Saturation field of competing exchange on the line graph of the tungsten carbide net, J = (−1, 1, 0.5)

Spins 1/2 sit on the infinite line graph of the tungsten carbide net (a site on each of its bonds, with two sites joined if those bonds meet). Its 3D cell has six sites (A1 to A6), and A2(0,0,1) is A2 shifted by (0,0,1) cells. Each cell's 30 bonds form three symmetry classes:
class 1, J₁ = −1: A1–A2, A1–A2(0,0,1), A3–A5, A3–A5(0,0,−1), A4–A6, A4–A6(0,0,−1) (making chains)
class 2, J₂ = 1: A1–A3, A1–A3(1,0,1), A1–A4, A1–A4(1,1,1), A2–A5, A2–A5(1,0,−1), A2–A6, A2–A6(1,1,−1), A3–A6, A3–A6(0,1,−1), A4–A5, A4–A5(0,−1,−1) (making a connected net)
class 3, J₃ = 0.5: A1–A5, A1–A5(1,0,0), A1–A6, A1–A6(1,1,0), A2–A3, A2–A3(1,0,0), A2–A4, A2–A4(1,1,0), A3–A4, A3–A4(0,1,0), A5–A6, A5–A6(0,1,0) (making sheets)
H = Σ J Sᵢ·Sⱼ − h Σ Sᶻᵢ counts each bond once, with ħ = 1. Bound h*, the least h at which the fully polarized state is a ground state.

Bounds are rounded outwards (lower ones down, upper ones up), and a tiny safety margin can shift even round values. Gaps come from the printed bounds.

Let p₁, p₂, p₃ average the singlet projector Π = 1/4 − S·S by class, and n average ν = 1/2 − Sᶻ. A cell's energy exceeds the polarized state's by 6p₁ − 12p₂ − 6p₃ + 6hn. Since 0 ≤ Πᵢⱼ ≤ νᵢ + νⱼ, and the antiferromagnetic couplings sum to 6 at A1, h* ≤ 6.

Give a magnon, or one flipped spin, the amplitudes u = 1, 1, 0, −1, 0, −1 on A1, A2, A3, A4, A5, A6 in every cell. A bond's Π is then (Δu)²/2, and by class Σ(Δu)² is 0, 8 × 1² + 4 × 2² = 24 and 8 × 1² + 4 × 2² = 24. So h* ≥ (24 + 0.5 × 24)/(2 × 4) = 9/2 = 4.5.

A search for compact bound states of two, three or four magnons found none that beats one magnon.

Spread the coefficients of 6p₁ − 12p₂ − 6p₃ + 6hn over a cluster to make an operator W, perhaps with added terms whose weights cancel over equivalent places. If W ≥ 0, then summing its symmetry copies shows that no state lies below the polarized one, so h* ≤ h. Here is one of 12 clusters tried with tuned weights, the best trade-off of bound and simplicity in its size range:
I, a tetrahedron: A1, A3, A4, A5
The table has the best h at which a search by Newton's method certified each, to 0.001, with the number of free weights in brackets.
cluster | sites | equal weights | tuned weights | added pair terms | added three-site terms | gap relative to 4.500 | seconds
I | 4 | 5.017 | 4.501 (2) | 4.501 (4) | 4.501 (5) | 0.022% | 0.3

At h = 4.51, number the sites of I from 1 to 4 and share out these weights evenly:
Π, class 1, total 6: 6 over 2–4
Π, class 2, total −12: −6 over 1–2, 3–4; −6 over 1–3
Π, class 3, total −6: −6 over 1–4, 2–3
ν, total 27.06: 18.06 over 1, 3; 9 over 2, 4
With 1 to 4 flipped spins, W's lowest levels are 0.0060, 1.8, 9.0, 27. Interval Cholesky factorization proves W ≥ 0.0059 outside the polarized state, where it vanishes, so h* ≤ 4.51. The table's 4.501 comes from a separate certificate at that h, with the weights tuned to seven decimals.

The best upper bound is the table's entry for I with tuned weights, whose certificate isn't printed. So 4.500 ≤ h* ≤ 4.501. The two sides are only 0.001 apart.